Rydberg blockade on a 13-site patch of the honeycomb lattice, at detuning Δ = 6

13 atoms sit on a triangular grid of spacing 1 (dots are empty):
   .   1   .   .   2
 3   4   .   5   6
   .   7   8   .   9
 .   .   .  10   .
   .  11  12   .   .
 .   .   .  13   .
A radius of 1.3 blockades 12 pairs: 1–4, 2–6, 3–4, 4–7, 5–6, 5–8, 6–9, 7–8, 8–10, 10–12, 11–12, 12–13. No such pair may be doubly excited. In units of half the Rabi frequency, H = −Σ σˣᵢ − Δk on the allowed configurations, where k counts excited atoms and Δ = 6. Bound the lowest energy E₀.

Bounds, including those on Hψ/ψ, ⟨k⟩ and the cliques' levels, are rounded outwards (lower ones down, upper ones up). Widths come from the printed bounds.

Keeping the blockade only inside the cliques {1,4}, {2,6}, {3}, {5,8}, {7}, {9}, {10}, {11,12}, {13} enlarges the space, which can only lower the energy. Each clique is then a superatom whose drive grows as √size, with lowest level −(6 + √(36 + 4×2))/2 > −6.317 and −(6 + √(36 + 4×1))/2 > −6.163, so E₀ ≥ −4×6.317 − 5×6.163 = −56.083.

Off-diagonal elements are ≤ 0, so E₀ ≥ min Hψ/ψ for any ψ > 0 (Barta). The N(k) configurations with k excitations leave at most F(k) atoms free to be excited. Take ψ = 4.3ᵏ. Then Hψ/ψ (last column) is lowest for an excited set that leaves the most free:
k | N | such a set | its free atoms | F | −k/4.3 − 6k − 4.3F ≥
0 | 1 | {} | {1…13} | 13 | −55.9
1 | 13 | {1} | {2,3,5…13} | 11 | −53.54
2 | 66 | {1,3} | {2,5…13} | 10 | −55.47
3 | 169 | {1,2,3} | {5,7…13} | 8 | −53.1
4 | 240 | {1,2,3,9} | {5,7,8,10,11,12,13} | 7 | −55.04
5 | 204 | {1,2,3,5,7} | {9…13} | 5 | −52.67
6 | 111 | {1,2,3,5,7,9} | {10,11,12,13} | 4 | −54.6
7 | 40 | {1,2,3,5,7,9,10} | {11,13} | 2 | −52.23
8 | 9 | {1,2,3,5,7,9,10,11} | {13} | 1 | −54.17
9 | 1 | {1,2,3,5,7,9,10,11,13} | {} | 0 | −56.1
So this ψ gives E₀ ≥ −56.10. From above, ψ = 6.4ᵏ weights the rows by N×40.96ᵏ, mostly k = 7 (1.9%), k = 8 (17.6%) and k = 9 (80.3%). The unrounded weights give ⟨k⟩ ≥ 8.781, so E₀ ≤ −(6 + 2/6.4)⟨k⟩ ≤ −55.43.

Now let ψ be any function of k. Barta gives E₀ ≥ −55.47 if every ratio r(k) = ψ(k+1)/ψ(k) has F(k)r(k) ≤ 55.47 − 6k − k/r(k−1). Rounding each down:
  r(0) = 55.47/13 → 4.266
  r(1) = (55.47 − 6 − 1/4.266)/11 → 4.475
  r(2) = (55.47 − 12 − 2/4.475)/10 → 4.302
  r(3) = (55.47 − 18 − 3/4.302)/8 → 4.596
  r(4) = (55.47 − 24 − 4/4.596)/7 → 4.371
  r(5) = (55.47 − 30 − 5/4.371)/5 → 4.865
  r(6) = (55.47 − 36 − 6/4.865)/4 → 4.559
  r(7) = (55.47 − 42 − 7/4.559)/2 → 5.967
  r(8) = (55.47 − 48 − 8/5.967)/1 → 6.129
and finally 55.47 − 54 − 9/6.129 ≈ 0.0016 ≥ 0. This is a tridiagonal eigenproblem with squared off-diagonals (k+1)F(k) = 13, 22, 30, 32, 35, 30, 28, 16, 9. Rayleigh's upper bound replaces F(k) by its mean (k+1)N(k+1)/N(k), giving 13, 2²×66/13 ≈ 20.3, 3²×169/66 ≈ 23.0, 4²×240/169 ≈ 22.7, 5²×204/240 ≈ 21.3, 6²×111/204 ≈ 19.6, 7²×40/111 ≈ 17.7, 8²×9/40 ≈ 14.4, 9²×1/9 ≈ 9.00.

Or each excited atom brings its own factor:
atoms | neighbours | factor | true occupation ≈
1, 2, 3, 9, 11, 13 | 1: {4} | 6.11 | 0.97
5, 7, 10 | 5: {6,8} | 6.11 | 0.97
4, 6, 12 | 4: {1,3,7} | 0.13 | <0.0001
8 | 8: {5,7,10} | 0.13 | <0.0001
Of the 854 configurations, none is worse than the first of these three:
  none excited, all free: −9×6.11 − 4×0.13 ≥ −55.510
  {1,3} excited, {2,5…13} free: −12 − 2/6.11 − 7×6.11 − 3×0.13 ≥ −55.488
  {1,2,3,5,7,9,10,11,13} excited, none free: −54 − 9/6.11 ≥ −55.473
So E₀ ≥ −55.510, against −56.10 with one factor.

Barta's and Rayleigh's bounds, each optimized separately, with parameters counted after symmetry and widths relative to the 1.460504 that driving provably gains below −54:
  ψ(k), from the two tridiagonal eigenvalues (9 parameters): [−55.4687, −55.4331], 2.4%
  a factor per excited atom (4 parameters): [−55.4737, −55.4605], 0.90%
  × a function of k (12 parameters): [−55.46067, −55.46050], 0.012%
  × a factor per free atom (15 parameters): [−55.460519, −55.460504], 0.0010%
  × pair factors at distance 2 in the blockade graph (18 parameters, 0.2 s): [−55.460509, −55.460504], <0.001%
  eigenvector (all 854 configurations): [−55.460505, −55.460504]

Eigenvectors also give E₀ ≥ −53.2706 at Δ = 5.75 and −57.655 at 6.25. By concavity in Δ, the ground state's ⟨k⟩ lies between 4(55.460504 − 53.2706) = 8.759616 and 4(57.655 − 55.460504) = 8.777984. So a measurement finds the one maximum independent set with probability ≥ ⟨k⟩ − 8 ≥ 0.759616 (numerically 0.79).